4 to 11 fermions held together by a Gaussian well in one dimension

N identical fermions move in the one-dimensional continuum at zero total momentum, with H = Σpᵢ²/2m + Σv(rᵢⱼ) over all pairs and v(r) = −8 exp(−r²). Units are ħ = m = 1. They have two spin states. Bound the bottom E of the spectrum when these hold 2 + 2, 4 + 3, 4 + 4 or 6 + 5 particles.

Bounds are rounded outwards (lower ones down, upper ones up), with each boson energy in the summary rounded up. Gaps come from the printed numbers.

Pairs. At zero total momentum H is the sum over pairs of ap² + v with a = 2/N (Hall–Post), so an even pair is above that operator's lowest even level, and an odd pair above its lowest odd one (0 if there is none). Even pairs outnumber odd ones by at most Σ(column − row) over the Young diagram whose columns are the spin populations.
Stars. H is also half the sum, over each choice of a central particle, of the others moving independently around it in ap² + v with a = 1/(N − 1) (Lévy-Leblond). They must fill its levels by Pauli's rule. Let Fₙ be the sum of the lowest n, and F′ₙ the same for particles that must vanish at the centre, which see each odd level twice. A spin state with n particles then contributes [(N − n)Fₙ + nF′ₙ₋₁]/2.
Upper bounds come from determinants of oscillator orbitals, the lowest being exp(−r²/2s). With Q quanta, their internal kinetic energy is (Q + (1/2)(N − 1))/2s, and their potential energy is a sum of Talmi integrals Iₖ, the means of v in the densities r²ᵏ exp(−r²/2s). As v is concave in r², any tangent α + λr² lies above it, and that solvable problem bounds E from the same side (envelope theory).

N = 2 + 2. At a = 1/2 the even and odd levels are at least −6.189 and −2.996. The diagram gives 0, so at least 3 of the 6 pairs are odd, and E ≥ 3 × (−6.189) + 3 × (−2.996) ≥ −27.56. At a = 1/3 the lowest states are at or above −6.493, −3.757 and −1.627, so E ≥ 2 F₂ + 2 F′₁ = 2 × (−10.250) + 2 × (−3.757) ≥ −28.02. The determinant has Q = 2 and ⟨H⟩ = 1.75/s + (11/4)I₀ + (5/2)I₁ + (3/4)I₂. At s = 0.185, I₀, I₁, … ≈ −6.8349, −4.9889, −3.6416, so ⟨H⟩ ≈ 9.4595 − 33.9994 and E ≤ −24.53. The tangent at r = 0.589 has α ≈ −7.6167 and λ ≈ 5.6549, so E ≤ 6α + 3.5√(8λ) ≤ −22.15.

N = 4 + 3. At a = 2/7 the even and odd levels are at least −6.596 and −4.025. The diagram gives −6, so on average at least 13.5 of the 21 pairs are odd, and E ≥ 7.5 × (−6.596) + 13.5 × (−4.025) ≥ −103.9. At a = 1/6 the lowest states are at or above −6.909, −4.859, −3.092, −1.642 and −0.568, so E ≥ 1.5 F₄ + 2 F′₃ + 2 F₃ + 1.5 F′₂ = 1.5 × (−16.502) + 2 × (−11.360) + 2 × (−14.860) + 1.5 × (−9.718) ≥ −91.8. The determinant has Q = 9 and ⟨H⟩ = 6/s + (777/128)I₀ + (1685/128)I₁ − (747/64)I₂ + (1245/64)I₃ − (1715/128)I₄ + (945/128)I₅. At s = 0.167, I₀, I₁, … ≈ −6.92647, −5.19226, −3.89225, −2.91773, −2.18720, −1.63958, so ⟨H⟩ ≈ 35.928 − 104.526 and E ≤ −68.5. The tangent at r = 0.692 has α ≈ −7.329 and λ ≈ 4.956, so E ≤ 21α + 12√(14λ) ≤ −53.9.

N = 4 + 4. At a = 1/4 the even and odd levels are at least −6.681 and −4.246. The diagram gives −8, so at least 18 of the 28 pairs are odd, and E ≥ 10 × (−6.681) + 18 × (−4.246) ≥ −143.3. At a = 1/7 the lowest states are at or above −6.985, −5.069, −3.393, −1.981 and −0.875, so E ≥ 4 F₄ + 4 F′₃ = 4 × (−17.428) + 4 × (−12.119) ≥ −118.2. The determinant has Q = 12 and ⟨H⟩ = 7.75/s + ⟨V⟩. At s = 0.162, ⟨H⟩ ≈ 47.84 − 136.18 and E ≤ −88.3. The tangent at r = 0.71 has α ≈ −7.268 and λ ≈ 4.832, so E ≤ 28α + 15.5√(16λ) ≤ −67.2.

N = 6 + 5. At a = 2/11 the even and odd levels are at least −6.863 and −4.735. The diagram gives −20, so on average at least 37.5 of the 55 pairs are odd, and E ≥ 17.5 × (−6.863) + 37.5 × (−4.735) ≥ −297.7. At a = 1/10 the lowest states are at or above −7.144, −5.509, −4.039, −2.746, −1.648, −0.774 and −0.178, so E ≥ 2.5 F₆ + 3 F′₅ + 3 F₅ + 2.5 F′₄ = 2.5 × (−21.860) + 3 × (−17.284) + 3 × (−21.086) + 2.5 × (−16.510) ≥ −211.1. The determinant has Q = 25 and ⟨H⟩ = 15/s + ⟨V⟩. At s = 0.16, ⟨H⟩ ≈ 93.8 − 242.1 and E ≤ −148.3. The tangent at r = 0.785 has α ≈ −6.982 and λ ≈ 4.320, so E ≤ 55α + 30√(22λ) ≤ −91.5.

Summary. The first bound puts every pair in the even level. The gap is between the best lower bound and the upper one, relative to the size of the lower bound.
N | no Pauli rule | parity | stars | upper bound | gap
2 + 2 | −37.14 | −27.56 | −28.02 | −24.53 | 11% (parity)
4 + 3 | −138.6 | −103.9 | −91.8 | −68.5 | 25% (stars)
4 + 4 | −187.1 | −143.3 | −118.2 | −88.3 | 25% (stars)
6 + 5 | −377.5 | −297.7 | −211.1 | −148.3 | 30% (stars)
Subtracting the energy of a Gaussian state of as many bosons proves that antisymmetry costs at least −27.56 + 37.10 = 9.54 for N = 4, −91.8 + 138.4 = 46.6 for N = 7, −118.2 + 186.9 = 68.7 for N = 8 and −211.1 + 377.3 = 166.2 for N = 11.